Is there a gap in a qubit chain with the move 1001 ↔ 1100?

Each site of an infinite chain has the states |0⟩, |1⟩, and H = Σhᵢ, where hᵢ acts on 4 consecutive sites as P₁ + P₂, with orthogonal projectors on
P₁: 3|1001⟩ − |1100⟩
P₂: |1110⟩
Bound Δ, the infimum of the positive spectrum over all finite defects and domain walls between zero-energy states.

All bounds are rounded outwards (lower ones down, upper ones up). The percentage width comes from the printed bounds.

The moves conserve the count N(1). Up to period 3, the repeating patterns on which no term acts are 0, 1, 01 and 011.

Upper bounds. H maps a finite defect in such patterns only to other shapes and positions of it, and any positive level among these is at least Δ (z is the Bloch phase per step, tried at ±1). A search of hundreds of defects for low levels gave these examples:
- …111 00 111… only hops, in steps of 1. On it 10H = 20 − 3z − 3z⁻¹. At z = 1 this is 7/5.
- …000 110 0101…, …000 1001 1010… and …000 11100 0101… form a closed class, which stays in place. On it 10H = [[10,−3,−3], [−3,9,0], [−3,0,11]]. Here the lowest level is (10 − √19)/10 ≤ 0.5642.
- …000 111 000…, …000 11001 000…, …000 10011 000…, …000 1001001 000… and …000 1100001 000… form a closed class, which stays in place. On it 10H = [[11,−3,0,0,0], [−3,10,−3,0,0], [0,−3,10,−3,0], [0,0,−3,18,−3], [0,0,0,−3,1]]. Here the lowest level is at most 0.0454160, a root of 10000x⁴ − 40000x³ + 49100x² − 18200x + 729.

On 5 sites, h₁+h₂ splits the strings on which it acts into connected classes:
01001 01100 (and 1 more with this spectrum): [[9,−3], [−3,1]]/10, eigenvalues 0, 1
01110 (and 2 more with this spectrum): 1
10011 11001 11100: [[9,−3,0], [−3,10,−3], [0,−3,11]]/10, characteristic polynomial (x − 1)(100x² − 200x + 81), eigenvalues (10 − √19)/10, 1, (10 + √19)/10

On 7 sites, h₁+h₂+h₃+h₄ has these classes:
0001001 0001100 (and 9 more with this spectrum): [[9,−3], [−3,1]]/10, eigenvalues 0, 1
0001110 (and 18 more with this spectrum): 1
0010011 0011001 0011100 (and 3 more with this spectrum): [[9,−3,0], [−3,10,−3], [0,−3,11]]/10, characteristic polynomial (x − 1)(100x² − 200x + 81), eigenvalues (10 − √19)/10, 1, (10 + √19)/10
0100111 0110011 0111001 0111100: [[9,−3,0,0], [−3,10,−3,0], [0,−3,20,−3], [0,0,−3,11]]/10, characteristic polynomial (x − 1)(50x³ − 200x² + 236x − 81), eigenvalues 0.612, 1, 1.22, 2.17
1001001 1001100 1100001 1100100 1110000: [[18,−3,−3,0,0], [−3,10,0,−3,0], [−3,0,1,0,0], [0,−3,0,10,−3], [0,0,0,−3,11]]/10, characteristic polynomial (x − 1)(10000x⁴ − 40000x³ + 49100x² − 18200x + 729), eigenvalues 0.0454, 0.577, 1, 1.42, …
1001110 1100110 1110010 1111000: [[19,−3,0,0], [−3,10,−3,0], [0,−3,20,−3], [0,0,−3,11]]/10, characteristic polynomial 1000x⁴ − 6000x³ + 12820x² − 11460x + 3631, eigenvalues 0.814, 1.04, 1.96, 2.19
1001111 1100111 1110011 1111001 1111100: [[9,−3,0,0,0], [−3,10,−3,0,0], [0,−3,20,−3,0], [0,0,−3,20,−3], [0,0,0,−3,11]]/10, eigenvalues 0.615, 1, 1.19, 1.82, …

Lower bounds. Let εₘ be the least nonzero level of m consecutive terms with open ends. Terms more than 3 apart commute, so their products are ≥ 0, and ‖h‖ ≤ 1. Squaring the block and adding its translates, as Knabe did, then gives Δ ≥ (mεₘ − 3²)/(m − 3), which no length below makes positive. More flexibly, a semidefinite program makes Σᵢⱼhᵢhⱼ/(m − |i − j|) − γΣhᵢ/m + Y⊗1 − 1⊗Y ≥ 0 on the block, where Y acts on the excited states of m − 1 terms, within each class of strings that they connect. Over all translates Y cancels and only distant products are missing, so H² ≥ γH and Δ ≥ γ.
m | largest matrix | εₘ ≥ | in the class of | unknowns in Y | γ | seconds
4 | 5 | 0.0454 | 1001001 | 35 | fails (≈ −0.91) | 0.05
5 | 9 | 0.0454 | 01001001 | 103 | fails (≈ −0.90) | 0.09
6 | 14 | 0.0454 | 001001001 | 279 | fails (≈ −0.90) | 0.2
7 | 20 | 0.0454 | 0001001001 | 725 | 0.0314 | 3
8 | 28 | 0.0454 | 00001001001 | 1857 | 0.0454158 | 7
9 | 48 | 0.0454 | 000001001001 | – | not run | 0.3

What mattered at m = 8. Each version of that inequality is limited by a worst block state (uncertified), whose products at distance 0, 1, … add up to about the best γ, in units of its energy. With Y = 0 it has 14, 7, 10, 21, 19, 10, 7, 12% of its energy on successive terms (averaged over degenerate states), whereas Y forces equal shares.
version | % of its energy in the leading parts of h | products by distance | γ
Y = 0 | P₁: 100, the rest: <1 | 1.000, −0.010, ≈0, −1.513, ≈0, ≈0, ≈0, ≈0 | none
no products beyond distance 3 | P₁: 100, the rest: <1 | 1.000, −0.100, 0.0001, −0.915 | none
full | P₁: 100, the rest: <1 | 1.0000, −0.0146, ≈0, −0.9399, ≈0, ≈0, ≈0, ≈0 | 0.0454158

So 0.0454158 ≤ Δ ≤ 0.0454160, a width of under 0.001% of the upper bound.